Lower bounds from spin-reflection positivity for a 12-site piece of the triangular lattice in the attractive Hubbard model

The sites, with one orbital each, lie on a triangular grid:

 1   2   3       4   5
   6       7   8       9
    10  11  12

The 15 nearest-neighbour bonds are 1–2–3, 4–5, 7–8, 10–11–12, 1–6, 2–6, 3–7, 4–8, 5–9, 6–10, 7–11, 7–12 and 8–12. The Hamiltonian is H = −t Σ hᵢⱼ + U Σ nᵢ↑nᵢ↓, where hᵢⱼ = Σσ (c†ᵢσ cⱼσ + h.c.) hops along a bond. Here t = −1 and U = −1, so energies are in units of |t|.

E(N) is the lowest energy of this finite lattice model with N electrons. We certify E(4) and its even neighbours.

Bounds are rounded outwards (lower ones down, upper ones up), unless marked ≈. Differences and percentages come from the printed numbers, and errors marked < are rounded up.

Every multiplet of 4 electrons has a state with two of each spin. Its amplitudes form a 66×66 matrix W, indexed by the up and down occupations a and b. H acts as L(W) = TW + WT + D∘W, where T is the one-body operator for two spinless fermions, ∘ multiplies entries and D(a, b) = −a·b. So D is minus a Gram matrix.

Replacing a Hermitian W by |W| can't raise that term and changes no other, so some lowest state has W₀ ⪰ 0 (Lieb). If W ≻ 0 and L(W) ⪰ eW, then E(4) tr(W₀W) = tr(W₀L(W)) ≥ e tr(W₀W). This matrix form of Barta's bound needs only 66×66 factorizations for 4,356 amplitudes. The one-electron levels are −2.190, −1.700, −1.556, −1.211, −1, −0.595, 0, 0.559, 1.048, 1.517, 2.236 and 2.892. W = 1 has L(W) = 2T − 2, so the lowest two give e ≈ 2×(−3.890) − 2 = −9.780. The best determinant found gives −8.19797 and a converged Lanczos vector −8.30772. Errors below are measured from the latter, as shares of the correlation energy between the two, 0.10975.

The matrix exp(−βT) is a number-projected BCS state, and multiplying its entries by exp(−gD), a Gutzwiller factor, keeps it positive. With tr W² = 1 and δ = 10⁻⁷ added to the diagonal, the largest e and the Rayleigh quotient bracket E(4) (a dash is below −100):

β | g = 0 | g = 0.05 | g = 0.1 | g = 0.2 | g = 0.3
0.3 | [−9.03, −5.8] | [−9.06, −5.7] | [−9.08, −5.6] | [−9.12, −5.3] | [−9.17, −5.1]
0.5 | [−8.79, −6.9] | [−8.82, −6.8] | [−8.84, −6.7] | [−8.89, −6.5] | [−8.94, −6.2]
0.7 | [−11.2, −7.44] | [−8.67, −7.39] | [−8.70, −7.32] | [−8.74, −7.1] | [−8.79, −6.9]
1.5 | [–, −8.04] | [−28, −8.05] | [−11.3, −8.05] | [−8.49, −8.01] | [−8.53, −7.92]
3 | [–, −8.19] | [−37, −8.226] | [−17.8, −8.244] | [−11.6, −8.248] | [−9.7, −8.210]
10 | [–, −8.19] | [−51, −8.227] | [−33, −8.249] | [−24, −8.268] | [−21, −8.253]

The best lower bound here, at β = 1.5 and g = 0.2, errs by 166%, and the best upper bound, at β = 10 and g = 0.2, by 36%. The latter state's own lower bound is worse than that of W = 1. Lanczos vectors grown from W = 1 needn't be positive, so δ is tuned for their lower bounds.

steps | least eigenvalue of W | δ | E(4) ≥ | error | E(4) ≤ | error
4 | −0.04 | 0.1 | −8.82 | 467% | −7.475 | 759%
8 | −0.009 | 0.1 | −8.54 | 212% | −8.221 | 79%
12 | −0.002 | 0.1 | −8.63 | 294% | −8.285 | 21%
16 | −0.001 | 0.01 | −8.65 | 312% | −8.3038 | 3.6%
24 | 3×10⁻⁵ | 0.003 | −8.350 | 39% | −8.30764 | 0.073%
32 | 2×10⁻⁵ | 3×10⁻⁴ | −8.318 | 9.4% | −8.30772 | <0.010%

After 89 Lanczos steps, W's eigenvalues begin 0.947, 0.241, 0.133, 0.091 and 0.083. With δ = 10⁻⁷ it proves −8.30773 ≤ E(4) ≤ −8.30772, in 0.06 s. Other sectors go the same way.

N | size of W | free electrons | E(N) ≥ | E(N) ≤ | E(N) − E(N − 2)
2 | 12 | −4.380 | −4.5614 | −4.5613 | –
4 | 66 | −7.780 | −8.3078 | −8.3077 | [−3.7465, −3.7463]
6 | 220 | −10.892 | −11.8738 | −11.8737 | [−3.5661, −3.5659]
8 | 495 | −13.314 | −14.9301 | −14.9300 | [−3.0564, −3.0562]

So at N = 4 the next pair costs 0.1802 to 0.1806 more than the last, against 0.288 for free electrons.